Gap of a valence-bond solid of spins 5/2 and 2

An infinite chain repeats the sites A, B, C, D, of spins 5/2, 2, 2, 5/2. H = Σhᵢ has P(7/2) + 2P(9/2) on AB, P(3) + 2P(4) on BC, P(7/2) + 2P(9/2) on CD and P(3) + 2P(4) + 3P(5) on DA, where P(J) projects two neighbours on total spin J. Bound the bulk gap Δ.

All bounds are rounded outwards (lower ones down, upper ones up). The percentage width comes from the printed bounds, as does the percentage after “at least”, which is rounded down.

The ground state Ω has n = 2, 2, 2, 3 spin-½ singlets on AB, BC, CD, DA, which caps J at 5/2, 2, 5/2, 2, and is unique by the AKLT argument. With x = Sᵢ·Sᵢ₊₁:
AB, CD: J = 1/2, 3/2, 5/2, 7/2, 9/2 has x = −7, −11/2, −3, 1/2, 5, so h = −(x + 7)(2x + 11)(x + 3)(22x − 155)/45360
BC: J = 0, 1, 2, 3, 4 has x = −6, −5, −3, 0, 4, so h = −(x + 6)(x + 5)(x + 3)(5x − 28)/2520
DA: J = 0, 1, 2, 3, 4, 5 has x = −35/4, −31/4, −23/4, −11/4, 5/4, 25/4, so h = (4x + 35)(4x + 31)(4x + 23)(8x² − 78x + 229)/2903040

Upper bounds. The single mode ΣuᵢSᵢᶻΩ is orthogonal to Ω. Sᵢᶻ raises a bond's total spin J by at most 1, so the bond costs K|uᵢ − uᵢ₊₁|², with K the product of the top J's probability, the mean squared matrix element and the first penalty. Correlations are ⟨SᵢᶻSⱼᶻ⟩ = (Sᵢ+1)(Sⱼ+1)/3 times −n/(n+2) for each bond between.
bond | J: probability | squared element | K | −n/(n+2)
AB | 1/2: 3/10, 3/2: 21/50, 5/2: 7/25 | 5/2 → 7/2: 6/7 | 6/25 | −1/2
BC | 0: 1/5, 1: 9/20, 2: 7/20 | 2 → 3: 4/5 | 7/25 | −1/2
CD | 1/2: 3/10, 3/2: 21/50, 5/2: 7/25 | 5/2 → 7/2: 6/7 | 6/25 | −1/2
DA | 0: 2/9, 1: 7/15, 2: 14/45 | 2 → 3: 27/20 | 21/50 | −3/5
For uᵢ = (−1)ⁱ a cell has energy 118/25 and squared norm 4541/111, so Δ ≤ 0.116. Optimizing a plane wave that alters Ω's matrix-product tensors on 1, 2, 3 sites (29, 145, 685 parameters, 2 s) gives Δ ≤ 0.115, 0.0866, 0.0845 at a phase per cell of 0. On 2 sites, waves with Sᶻ = 0, 1, 2 give 0.0866, 0.0866, 0.242.

On three sites the penalized spins of the two bonds overlap by 6j symbols. The lowest sectors of h₁ + h₂ with several states in which both bonds can be penalized:
sites | total spin | bond spins | overlaps | least nonzero level
ABC | 3/2 | 7/2 × 3,4 | [[3√42/70,√10/70]] | 2450E³ − 9800E² + 12051E − 4512 = 0, E = 0.7207
ABC | 5/2 | 7/2,9/2 × 3,4 | [[22√7/105,8√5/105], [√35/42,1/42]] | 0.4139
ABC | 7/2 | 7/2,9/2 × 3,4 | [[√210/21,√66/21], [√231/42,√15/42]] | 2058E⁴ − 12348E³ + 24549E² − 17171E + 1980 = 0, E = 0.1422
CDA | 1 | 7/2 × 3 | [[√70/35]] | 35E² − 70E + 33 = 0, E = (35 − √70)/35
CDA | 2 | 7/2,9/2 × 3,4 | [[22√7/105,8√5/105], [√35/42,1/42]] | 0.4139
CDA | 3 | 7/2,9/2 × 3,4,5 | [[29√210/630,13√2/42,√33/63], [√2310/126,√22/42,√3/126]] | 0.1236
BCD has the same least levels as ABC.
DAB has the same least levels as CDA.
Over all sectors, listed or not, the nonzero levels are at least 0.1422 on ABC and BCD; 0.1236 on CDA and DAB. As H² ≥ Σ(hᵢ + hᵢ₊₁)² − Σhᵢ², and h² is at most its largest weight times h, H² ≥ γH holds with γ, set by DA, equal to 0.1236 + 0.1236 − 3, which is not positive.

Lower bounds. Let εₘ be the least nonzero level of m consecutive terms with open ends. Terms more than 1 apart commute, so their products are ≥ 0, and ‖h‖ ≤ 3. Squaring the block and adding its translates, as Knabe did, then gives Δ ≥ (mεₘ − 3)/(m − 1), which no length below makes positive. More flexibly, a semidefinite program makes Σᵢⱼhᵢhⱼ/(m − |i − j|) − γΣhᵢ/m + Y⊗1 − 1⊗Y ≥ 0 on the block, where Y acts on the excited states of m − 1 terms, within each total spin. Over all translates Y cancels and only distant products are missing, so H² ≥ γH and Δ ≥ γ.
m | largest matrix | εₘ ≥ | its total spin and sites | unknowns in Y | γ | seconds
2 | 5 | 0.1236 | 3, CDA | 9 | fails (≈ −0.87) | 0.09
3 | 20 | 0.1135 | 1, CDAB | 170 | fails (≈ −0.054) | 0.4
4 | 95 | 0.1043 | 3, BCDAB | 3356 | 0.0743 | 13
5 | 470 | 0.1065 | 1, BCDABC | – | not run | 2

What mattered at m = 4. Each version of that inequality is limited by a worst block state (uncertified), whose products at distance 0, 1, … add up to about the best γ, in units of its energy. With Y = 0 it has 17, 33, 33, 17% of its energy on successive terms (averaged over degenerate states), whereas Y forces equal shares, on average over where the block starts.
version | % of its energy in the leading parts of h | products by distance | γ
Y = 0 | DA(3): 34, AB(7/2): 23, CD(7/2): 23, BC(3): 12, the rest: 8 | 1.079, −1.411, 0.186, 0.003 | none
no products beyond distance 1 | DA(3): 23, AB(7/2): 22, CD(7/2): 22, BC(3): 19, the rest: 14 | 1.141, −1.418 | none
full | DA(3): 26, AB(7/2): 24, CD(7/2): 24, BC(3): 20, the rest: 6 | 1.0633, −1.1706, 0.1779, 0.0037 | 0.0743

So 0.0743 ≤ Δ ≤ 0.0845, a width of 12% of the upper bound. The bound from the best explicit u above is too high by at least 37%.